Bounds on the charge gap of a C₁₂H₁₂ hydrocarbon with one square in the Pariser–Parr–Pople model

The molecule is C₁₂H₁₂, with the SMILES C=CC(=C)C1=CC=C1C(=C)C=C. Its 12 carbons, numbered in that order, have one π orbital each, and the 12 bonds are 1–2–3–4, 5–6–7–8–9–10, 11–12, 3–5, 5–8 and 9–11. The Hamiltonian is H = −Σ tᵢⱼhᵢⱼ + U Σ nᵢ↑nᵢ↓ + Σ Vᵢⱼ(nᵢ − 1)(nⱼ − 1), where hᵢⱼ = Σσ (c†ᵢσ cⱼσ + h.c.) hops along a bond. The hopping tᵢⱼ is 2.6 eV on 1–2, 3–4, 9–10 and 11–12, 2.2 eV on 2–3, 3–5, 8–9 and 9–11, and 2.4 eV on the other bonds, with U = 11.26 eV. The geometry is idealized as flat, with bonds of 1.4 Å, regular rings, radial bonds from the rings and 120° angles in the chains; 1–2–3–5, 2–3–5–8, 5–8–9–11 and 8–9–11–12 are trans. The last sum has each pair of atoms once. At r Å apart, Vᵢⱼ is Ohno's form U/√(1 + (Ur/14.4)²) rounded to 0.01 eV, which at the shortest distances gives 7.59 eV at 1.40 Å, 6.11 eV at 1.98 Å and 5.25 eV at 2.425 Å.

E(N) is the lowest energy of this finite lattice model with N π electrons and any spin. We bound Δ = E(13) + E(11) − 2E(12), the model's ionization energy less its electron affinity.

Bounds are rounded outwards (lower ones down, upper ones up). Differences and percentages come from the printed numbers.

The Hückel levels are ±5.6318, ±4.2489, ±3.5568, ±1.9419, ±1.8023 and 0 (twice) eV, so 12 free electrons leave an open shell, with two in the two orbitals at 0 eV. The interaction alone is least for occupations such as 111111111110, 111111111111 and 211111111111, with 11, 12 and 13 electrons. The graph is bipartite, so particle–hole symmetry gives E(13) = E(11) + 11.26 eV.

energy | N = 11 | N = 12 | N = 13 | second difference
free electrons | −34.3634 | −34.3634 | −34.3634 | 0.0000
least interaction energy | 0 | 0 | 11.26 | 11.26
best determinant found (upper bounds) | −25.232 | −23.337 | −13.972 | 7.470
Lanczos vector (upper bounds) | −26.796 | −24.898 | −15.536 | 7.464

The Lanczos vectors have spins 1/2, 0 and 1/2. To prove Δ > 0, lower bounds on E(11) and E(13) must add up to more than 2×(−24.898) = −49.796 eV. For each N we minimize ⟨H⟩ over moments for which ⟨A†B⟩ is a positive semidefinite matrix and ⟨A†(Σnᵢ − N)⟩ = 0, averaging over the symmetry (1↔12, 2↔11, 3↔9, 4↔10, 5↔8, 6↔7), and verify the dual solution in interval arithmetic. For N = 11 and 13 every multiplet has a member with total Sᶻ = ½, so that is fixed too. Rung 0 draws A and B from 1, cᵢσ, nᵢ, nᵢ↑nᵢ↓, cᵢ↑cᵢ↓ and the spins Sᵢ, and each later rung adds a family, all together with adjoints, spin-rotated images and i ↔ j.

rung | added | most moments | seconds | E(11) ≥ | E(12) ≥ | E(13) ≥ | Δ ≥ | Δ ≤
0 | – | 468 | 1.1 | −36.042 | −34.364 | −24.782 | −11.028 | 26.396
1 | nᵢ↓cᵢ↑ on the 12 atoms | 672 | 1.7 | −32.281 | −29.518 | −21.021 | −3.506 | 16.704
2 | c†ᵢσ cⱼσ′ and cᵢσ cⱼσ′ on the 12 bonds | 1802 | 16 | −29.142 | −26.641 | −17.882 | 2.772 | 10.950
3 | Sᶻᵢcⱼ↑ + S⁻ᵢcⱼ↓ on the 12 bonds | 2492 | 33 | −28.435 | −25.782 | −17.175 | 4.186 | 9.232
4 | nᵢcⱼ↑ on the 12 bonds | 3610 | 76 | −28.014 | −25.533 | −16.754 | 5.028 | 8.734

Rung 2 is the first to prove Δ > 0. By the last, 12 electrons are favoured over both 11 and 13 for every chemical potential between −24.898 + 28.014 = 3.116 and −16.754 + 24.898 = 8.144 eV. The last brackets on the three energies are 1.218, 0.635 and 1.218 eV wide, which makes that on Δ 3.706 eV wide, or 50% of the trial states' |Δ|.

Rung 3 gives these bounds when it is told less about the sector.

rung 3 with | E(11) ≥ | E(12) ≥ | E(13) ≥ | Δ ≥ | Δ ≤
no condition on Sᶻ | −28.556 | −25.782 | −17.296 | 3.944 | 9.232
only ⟨Σnᵢ⟩ = N | −28.556 | −25.782 | −17.296 | 3.944 | 9.232

These are some of the last rung's uncertified moments, with the symmetry-averaged trial states' in brackets.

moment | N = 11 | N = 12 | N = 13
⟨n₁⟩ | 0.869 (0.894) | 1.000 (1.000) | 1.131 (1.107)
⟨n₂⟩ | 1.034 (1.061) | 1.000 (1.000) | 0.966 (0.939)
⟨n₃⟩ | 0.951 (0.994) | 1.000 (1.000) | 1.049 (1.006)
⟨n₄⟩ | 0.852 (0.845) | 1.000 (1.000) | 1.148 (1.155)
⟨n₅⟩ | 0.925 (0.858) | 1.000 (1.000) | 1.075 (1.142)
⟨n₆⟩ | 0.868 (0.848) | 1.000 (1.000) | 1.132 (1.152)
Σ⟨nᵢ↑nᵢ↓⟩ | 1.623 (1.816) | 1.962 (1.962) | 2.623 (2.816)